Is there a gap in a qutrit chain with the moves 01 ↔ 10 and 02 ↔ 20?

Each site of an infinite chain has the states |0⟩, |1⟩, |2⟩, and H = Σhᵢ, where hᵢ acts on 2 consecutive sites as P₁ + P₂ + P₃, with orthogonal projectors on
P₁: 2|01⟩ − |10⟩
P₂: 3|02⟩ − 2|20⟩
P₃: the span of |11⟩, |21⟩, |22⟩
Bound Δ, the infimum of the positive spectrum over all finite defects and domain walls between zero-energy states.

All bounds are rounded outwards (lower ones down, upper ones up). The percentage after “at least” comes from the printed bounds, and is rounded down.

The moves conserve the counts N(1) and N(2). Up to period 3, the repeating pattern on which no term acts is 0.

Upper bounds. H maps a finite defect in such patterns only to other shapes and positions of it, and any positive level among these is at least Δ (z is the Bloch phase per step, tried at ±1). A search of hundreds of defects for low levels gave these examples:
- …000 1 000… only hops, in steps of 1. On it 5H = 5 − 2z − 2z⁻¹. At z = 1 this is 1/5.
- …000 2 000… only hops, in steps of 1. On it 13H = 13 − 6z − 6z⁻¹. At z = 1 this is 1/13.

On 3 sites, h₁+h₂ splits the strings on which it acts into connected classes:
001 010 100: [[4,−2,0], [−2,5,−2], [0,−2,1]]/5, eigenvalues 0, 3/5, 7/5
002 020 200: [[9,−6,0], [−6,13,−6], [0,−6,4]]/13, eigenvalues 0, 7/13, 19/13
011 101 110: [[9,−2,0], [−2,5,−2], [0,−2,6]]/5, eigenvalues 3/5, 7/5, 2
012 102 120: [[52,−26,0], [−26,58,−30], [0,−30,20]]/65, characteristic polynomial x(65x² − 130x + 56), eigenvalues 0, (65 − 3√65)/65, (65 + 3√65)/65
021 201 210: [[110,−30,0], [−30,72,−26], [0,−26,78]]/65, characteristic polynomial (x − 2)(65x² − 130x + 56), eigenvalues (65 − 3√65)/65, (65 + 3√65)/65, 2
022 202 220: [[22,−6,0], [−6,13,−6], [0,−6,17]]/13, eigenvalues 7/13, 19/13, 2
111 (and 3 more with this spectrum): 2
112 (and 3 more with this spectrum): 1

Lower bounds. Let εₘ be the least nonzero level of m consecutive terms with open ends. Terms more than 1 apart commute, so their products are ≥ 0, and ‖h‖ ≤ 1. Squaring the block and adding its translates, as Knabe did, then gives Δ ≥ (mεₘ − 1)/(m − 1). A semidefinite program also finds a γ for which H² − γH splits into positive m-term pieces and positive distant products, so Δ ≥ γ.
m | largest matrix | εₘ ≥ | in the class of | Knabe | unknowns in the program | γ | seconds
2 | 3 | 7/13 | 002 | 1/13 | 5 | 1/13 | 0.09
3 | 6 | 0.3472 | 0002 | 0.0208 | – | not run | 0.02
4 | 10 | 0.2532 | 00002 | 0.00426 | – | not run | 0.04
5 | 20 | 0.2005 | 000002 | 0.000625 | – | not run | 0.1
6 | 35 | 0.1683 | 0000002 | 0.00196 | – | not run | 0.3
7 | 70 | 0.1471 | 00000002 | 0.00495 | – | not run | 0.6

A short certificate, checked exactly, is M = {h₁,h₂} + ΣᵢΣ_P aᵢ(P) Pᵢ ≥ 0, where h = ΣP:
projector | a₁, a₂ | 1 − Σa
P₁, P₃ | 1/2, 11/26 | 1/13
P₂ | 6/13, 6/13 | 1/13
The anticommutators have total weight 1 at distance 1, as in H², and farther terms commute and have products ≥ 0. So the translates of M add up to at most H² − (1/13)H, and Δ ≥ 1/13. On each class of connected states on which a term acts, M is
001 010 100: [[220,−318,104], [−318,523,−182], [104,−182,65]]/650, characteristic polynomial x(32500x² − 40400x + 1407), eigenvalues 0, 0.0359, 1.21
002 020 200: [[54,−90,36], [−90,150,−60], [36,−60,24]]/169, eigenvalues 0 (×2), 228/169
011 101 110: [[1575,−598,104], [−598,493,−422], [104,−422,640]]/650, characteristic polynomial (13x − 38)(32500x² − 40400x + 1407), eigenvalues 0.0359, 1.21, 38/13
012 102 120: [[676,−806,312], [−806,1177,−516], [312,−516,240]]/1690, characteristic polynomial x(8450x² − 10465x + 672), eigenvalues 0, 0.0679, 1.17
021 201 210: [[3595,−1764,312], [−1764,1644,−1170], [312,−1170,1664]]/1690, eigenvalues 0.0542, 1.14, 2.89
022 202 220: [[719,−336,72], [−336,300,−276], [72,−276,425]]/338, eigenvalues 0.00471, 1.36, 2.90
111 (and 3 more with this spectrum): 38/13
112 (and 1 more with this spectrum): 1/2
121 (and 1 more with this spectrum): 11/26

The certificate meets the last defect's level, so Δ = 1/13 exactly. The level ε₇ exceeds Δ by at least 91%.